Inner projections for two anyons with statistics parameter 1/4 in a trap, with van der Waals repulsion

Two anyons in a plane gain the phase exp(iπα), α = 1/4, on exchange, and their wavefunction vanishes at contact. They have H = ½(p₁² + p₂² + r₁² + r₂²) + V in oscillator units, with V = 800/r⁶ at distance r. E is the lowest level with relative angular momentum −2 + α and an unexcited centre of mass.

Bounds are rounded outwards (lower ones down, upper ones up). Gaps come from the printed numbers.

Write the state as f(r) times the free r^(7/4) exp(−r²/4). On f, H = 15/4 + K + V, and means ⟨…⟩ have the weight r^(9/2) exp(−r²/2). Here Krᵏ = k rᵏ − k(k + 7/2) rᵏ⁻², so Kr = −(9/2)/r + r and Kr² = −11 + 2r². Its levels are 0, 2, 4, 6, … ⟨Krᵏ⟩ = 0 and ⟨r⟩ = μ = √2 Γ(13/4)/Γ(11/4) ≈ 2.241535 give ⟨r⁻¹⟩ = (2/9)μ, ⟨r²⟩ = 11/2, ⟨r³⟩ = (13/2)μ, ⟨r⁴⟩ = 165/4, ⟨r⁵⟩ = (221/4)μ, ⟨r⁶⟩ = 3135/8, ⟨r⁷⟩ = (4641/8)μ, ⟨r⁸⟩ = 72105/16, ⟨r⁹⟩ = (116025/16)μ and ⟨r¹⁰⟩ = 1946835/32.

Schwarz's inequality gives V ≥ |g⟩⟨g|/⟨g²/V⟩ for any g. Choosing g = (K − ε)f makes this weaker repulsion solvable: it lifts as many of K's levels above ε as the quadratic form G = ⟨fg⟩ + ⟨g²/V⟩ has negative directions. Try f = 1, with Kf = 0 and 1/V = r⁶/800:
⟨r⁶f²⟩ = ⟨r⁶⟩ = 3135/8.
So G = (627/1280)ε² − ε, negative from 0 to 2.041. K's next level is 2, so this proves only E − 15/4 ≥ 2.

At ε = 2.197, two levels must be lifted:
f = 1 − 0.352r + 0.0103r²
g = 1.584/r − 2.3103 + 0.421344r − 0.0020291r²
⟨fg⟩ ≈ −0.1599
⟨g²/V⟩ ≈ 0.1082;
f = 1 − 1.52r + 0.534r²
g = 6.84/r − 8.071 + 1.81944r − 0.105198r²
⟨fg⟩ ≈ ⟨6.84/r − 18.4678 + 17.73992r − 7.1806608r² + 1.1314819r³ − 0.056175732r⁴⟩ ≈ −0.62124
⟨g²/V⟩ ≈ ⟨0.058482r⁴ − 0.1380141r⁵ + 0.11253873r⁶ − 0.038510636r⁷ + 0.006260585r⁸ − 0.00047850362r⁹ + 0.000013833274r¹⁰⟩ ≈ 0.62049.
G ≈ [[−0.0517, −0.000158], [−0.000158, −0.00075]] is negative definite, so E − 15/4 ≥ 2.197. Bazley's projection on 1, 2, 4, 8 and 16 of K's eigenfunctions gives 2.000, 2.009, 2.168, 2.2234 and 2.22577.

Building f from the first n of 1, r, r², …, with Rayleigh–Ritz in r, r², r³, …, encloses E − 15/4. Gaps are relative to V's shift of this level, about 2.23.
n | lower | upper | gap | time
2 | 1.99 | 4.04 | 92% | 9 ms
3 | 2.19 | 2.30 | 4.9% | 10 ms
4 | 2.199 | 2.280 | 3.6% | 10 ms
6 | 2.2231 | 2.2332 | 0.45% | 20 ms
8 | 2.2244 | 2.2271 | 0.12% | 30 ms
12 | 2.22579 | 2.22602 | 0.010% | 70 ms
16 | 2.225905 | 2.225934 | 0.0013% | 0.11 s
24 | 2.22592045 | 2.22592103 | 2.6×10⁻⁵% | 0.23 s
So 5.97592045 ≤ E ≤ 5.97592103.